Magnetization curves of an Ising model on the pyrochlore lattice, with J₁, J₂, J₃′ and J₄

The infinite pyrochlore lattice has sites (0,0,0), (1,1,0), (1,0,1), (0,1,1), repeated with periods (2,2,0), (2,0,2) and (0,2,2), with metric R² = x² + y² + z². Each site has a spin σ = ±1, and H = Σ J σᵢσⱼ, counting each pair once, with couplings labelled by symmetry class.

class | R² | example | pairs per site
1 | 2 | (0,0,0) to (1,1,0) | 3
2 | 6 | (0,0,0) to (2,−1,1) | 6
3′ | 8 | (0,0,0) to (2,2,0), a site at its midpoint | 3
4 | 10 | (0,0,0) to (−3,1,0) | 6

Bound the least energy per site E₀ at each magnetization M from 0 to 1, for (J₁, J₂, J₃′, J₄) = (6, 2, −1, 1), (12, −4, 1, 4) and (8, 2, 1, 1).

With spatial averages M = ⟨σ⟩ and C = ⟨σᵢσⱼ⟩, the energy per site is E = 3J₁C₁ + 6J₂C₂ + 3J₃′C₃′ + 6J₄C₄. An inequality that holds in every state of a small cluster can be averaged over all the cluster's symmetry images. That makes it a linear constraint on these moments in any configuration, periodic or not. Below, a, b, c, … are the values on a cluster's sites, in order, and brackets give the classes of their pairs. Coexisting domains of two structures attain the chord between their points (M, E). Kanamori's method proves a chord to be E₀ by writing E minus the chord as a sum of nonnegative terms.

For (6, 2, −1, 1), E = 18C₁ + 12C₂ − 3C₃′ + 6C₄. A search of periodic cells suggests these structures, with moments (M, C₁, C₂, C₃′, C₄):
I: σ = −1 only where x ≡ 0 mod 2 (4-site cell); (0, −1/3, −1/3, 1, −1/3); E = −15
II: σ = −1 only where x − y + z ≡ 2 mod 4 (4-site cell); (1/2, 0, 0, 1, 0); E = −3
III: σ = +1 everywhere; (1, 1, 1, 1, 1); E = 33

On the right triangle a (0,0,0), b (2,2,0), c (1,0,1) [ac in class 1; bc in 2; ab in 3′], ⟨(b+c−a)²⟩ = 3 − 2C₁ + 2C₂ − 2C₃′ ≥ 1, as the sum is odd, so L₁ = 1 − C₁ + C₂ − C₃′ ≥ 0.
On the tetrahedron a (0,0,0), b (−3,1,0), c (−3,0,1), d (0,1,1) [ad, bc in 1; ab, ac, bd, cd in 4], ⟨(a+b+c+d−1)²⟩ = 5 − 8M + 4C₁ + 8C₄ ≥ 1, so L₂ = 1 − 2M + C₁ + 2C₄ ≥ 0.
On the tetrahedron a (−1,−1,0), b (0,0,0), c (1,0,1), d (0,1,1) [ab, bc, bd, cd in 1; ac, ad in 2], ⟨(a+b+c+d−1)²⟩ = 5 − 8M + 8C₁ + 4C₂ ≥ 1, so L₃ = 1 − 2M + 2C₁ + C₂ ≥ 0.
Chord I–II is exact, as E − (24M − 15) = 3L₁ + 3L₂ + 9L₃ ≥ 0.
On (0,0,0), (−3,1,0) [in class 4], L₄ = ⟨(1−a)(1−b)⟩ = 1 − 2M + C₄ ≥ 0.
On (0,0,0), (2,−1,1) [in class 2], L₅ = ⟨(1−a)(1−b)⟩ = 1 − 2M + C₂ ≥ 0.
On (0,0,0), (1,1,0) [in class 1], L₆ = ⟨(1−a)(1−b)⟩ = 1 − 2M + C₁ ≥ 0.
Chord II–III is exact, as E − (72M − 39) = 6L₄ + 12L₅ + 18L₆ + 3(1 − C₃′) ≥ 0.

So in a field, with energy E − hM, M = 0 for 0 < h < 24, M = 1/2 for 24 < h < 72 and M = 1 for h > 72. A linear program at fixed M also bounds E₀, starting from the range that the one-site moment leaves each term alone (Fréchet's inequalities). The table gives its bound at the M of I and II as larger clusters are admitted, and the worst gap there, relative to the 15 by which I beats a random arrangement with the same M, which has E = 0.

M | 0 | 1/2 | gap
each term alone (Fréchet) | −39 | −3 | 160%
plus L on ≤ 3 sites | −39 | −3 | 160%
plus L on ≤ 4 sites | −15 | −3 | 0

For (12, −4, 1, 4), E = 36C₁ − 24C₂ + 3C₃′ + 24C₄. The candidates are:
IV: σ = −1 only where 2x + y ≡ 0, 1 mod 4 (8-site cell); (0, −1/3, 1/3, −1/3, −1/3); E = −29
V: σ = −1 only at (0,0,0), (2,3,1), (3,1,2), (1,2,3), with periods (4,0,0), (0,4,0), (0,0,4) (16-site cell); (1/2, 0, 1/2, 0, 0); E = −12
III: M = 1, E = 39

On (0,0,0), (1,1,0), (2,−1,1) [ab in 1; ac, bc in 2], (a+b−c)² ≥ 1 gives L₇ = 1 + C₁ − 2C₂ ≥ 0.
On the regular tetrahedron a (0,0,0), b (1,1,0), c (1,0,1), d (0,1,1) [all pairs in class 1], ⟨(a+b+c+d−1)²⟩ = 5 − 8M + 12C₁ ≥ 1, so L₈ = 1 − 2M + 3C₁ ≥ 0.
On a (2,1,−1), b (0,0,0), c (1,1,0), d (3,2,1), e (0,2,2) [ac, bc in 1; ab, ad, cd, ce in 2; be in 3′; de in 4; ae, bd in a further class 5, with R² = 14], ⟨(b+d+e−a−c)²⟩ = 5 − 8C₂ + 2C₃′ + 2C₄ ≥ 1, so L₉ = 2 − 4C₂ + C₃′ + C₄ ≥ 0.
Chord IV–V is exact, as E − (34M − 29) = (21/2)L₂ + 6L₇ + (13/2)L₈ + 3L₉ ≥ 0.
Chord V–III is exact, as E − (102M − 63) = 21L₄ + 30L₆ + 6L₇ + 3L₉ ≥ 0.
So M = 0 for 0 < h < 34, M = 1/2 for 34 < h < 102 and M = 1 for h > 102. At M = 0 the linear program's bound, with Fréchet's inequalities always kept, drops from −29 to −43 without L₂, −33 without L₇, −171/5 without L₈ and −31 without L₉. No other single L matters there.

For (8, 2, 1, 1), E = 24C₁ + 12C₂ + 3C₃′ + 6C₄. The candidates are:
I: M = 0, E = −11
VI: σ = −1 only at (0,0,0), (0,4,0), (1,5,0), (1,0,1), (0,0,4), with periods (2,0,2), (0,2,2), (4,4,−4) (12-site cell); (1/6, −2/9, −2/9, 5/9, −2/9); E = −23/3
VII: σ = −1 only at (0,−4,0), (2,−2,0), (0,0,0), (4,0,0), (5,1,0), (2,2,0), (0,4,0), (3,−2,1), (0,1,1), (2,3,1), (0,−2,2), (0,2,2), (0,−1,3), (0,0,4), with periods (2,0,2), (2,6,−4), (−2,6,4) (36-site cell); (2/9, −5/27, −5/27, 13/27, −5/27); E = −19/3
VIII: σ = −1 only where x + y + 2z ≡ 0, 2 mod 6 (12-site cell); (1/3, −1/9, −1/9, 5/9, −1/9); E = −3
II: M = 1/2, E = 3
IX: σ = −1 only where x + y + 2z ≡ 0 mod 6 (12-site cell); (2/3, 1/3, 1/3, 5/9, 1/3); E = 47/3
X: σ = −1 only at (0,0,0), (3,3,0), (0,5,1), (0,3,3), (0,1,5), with periods (2,0,2), (2,6,−4), (−2,6,4) (36-site cell); (13/18, 4/9, 4/9, 13/27, 4/9); E = 181/9
XI: σ = −1 only where x + y − z ≡ 2 mod 8 (8-site cell); (3/4, 1/2, 1/2, 1/2, 1/2); E = 45/2
III: M = 1, E = 45

On the tetrahedron a (3,−1,0), b (2,2,0), c (1,0,1), d (4,1,1) [ac, ad, bc, bd in 2; ab, cd in 4], ⟨(a+b+c+d−1)²⟩ = 5 − 8M + 8C₂ + 4C₄ ≥ 1, so L₁₀ = 1 − 2M + 2C₂ + C₄ ≥ 0.
On a (2,1,−1), b (1,2,−1), c (0,0,0), d (1,1,0), e (2,2,0), f (1,0,1), g (0,1,1) [ab, ad, ae, bd, be, cd, cf, cg, de, df, dg, fg in 1; ac, af, bc, bg, ef, eg in 2; ag, bf, ce in 3′], ⟨(a+b+c+2d+e+f+g−1)²⟩ = 11 − 16M + 36C₁ + 12C₂ + 6C₃′ ≥ 1, so L₁₁ = 5 − 8M + 18C₁ + 6C₂ + 3C₃′ ≥ 0.
Chord I–VI is exact, as E − (20M − 11) = (3/2)L₂ + (3/2)L₈ + 3L₁₀ + L₁₁ ≥ 0.
On the sites of L₁₁, ⟨(a+b+c+d+e+f+g−2)²⟩ = 11 − 28M + 24C₁ + 12C₂ + 6C₃′ ≥ 1, so L₁₂ = 5 − 14M + 12C₁ + 6C₂ + 3C₃′ ≥ 0.
Chord VI–VII is not proved: E − (24M − 59/5) = (3/2)L₂ + (23/10)L₈ + 3L₁₀ + (3/5)L₁₁ + (2/5)L₁₂ ≥ 0 falls 2/15 short, at moments (1/5, −1/5, −1/5, 7/15, −1/5) for which no structure was found.
Chord VII–VIII is exact, as E − (30M − 13) = (3/2)L₂ + (7/2)L₈ + 3L₁₀ + L₁₂ ≥ 0.
On the sites of L₁₁, ⟨(a+b+c+2d+e+f+g−3)²⟩ = 19 − 48M + 36C₁ + 12C₂ + 6C₃′ ≥ 1, so L₁₃ = 3 − 8M + 6C₁ + 2C₂ + C₃′ ≥ 0.
Chord VIII–II is exact, as E − (36M − 15) = (3/2)L₂ + (3/2)L₈ + 3L₁₀ + 3L₁₃ ≥ 0.
On the sites of L₁₁, ⟨(a+b+c+d+e+f+g−4)²⟩ = 23 − 56M + 24C₁ + 12C₂ + 6C₃′ ≥ 1, so L₁₄ = 11 − 28M + 12C₁ + 6C₂ + 3C₃′ ≥ 0.
Chord II–IX is exact, as E − (76M − 35) = 6L₄ + 6L₅ + 12L₆ + L₁₄ ≥ 0.
On (0,0,0), (2,2,0) [in class 3′], L₁₅ = ⟨(1−a)(1−b)⟩ = 1 − 2M + C₃′ ≥ 0.
Chord IX–X is not proved: E − (80M − 265/7) = 6L₄ + (54/7)L₅ + (108/7)L₆ + (5/7)L₁₄ + (6/7)L₁₅ ≥ 0 falls 4/21 short, at moments (5/7, 3/7, 3/7, 3/7, 3/7) for which no structure was found.
Chord X–XI is not proved: E − (86M − 295/7) = 6L₄ + (72/7)L₅ + (144/7)L₆ + (2/7)L₁₄ + (15/7)L₁₅ ≥ 0 falls 1/7 short.
Chord XI–III is exact, as E − (90M − 45) = 6L₄ + 12L₅ + 24L₆ + 3L₁₅ ≥ 0.
So M = 0 for 0 < h < 20, M = 1/3 for 30 < h < 36, M = 1/2 for 36 < h < 76 and M = 1 for h > 90. This leaves out the structures next to an unproved chord. At M = 0 the linear program's bound drops from −11 to −13 without L₂, −40/3 without L₁₀ and −13 without L₁₁. No other single L matters there.

The searches whose results were kept took 1 s, with candidate clusters and inequalities already listed.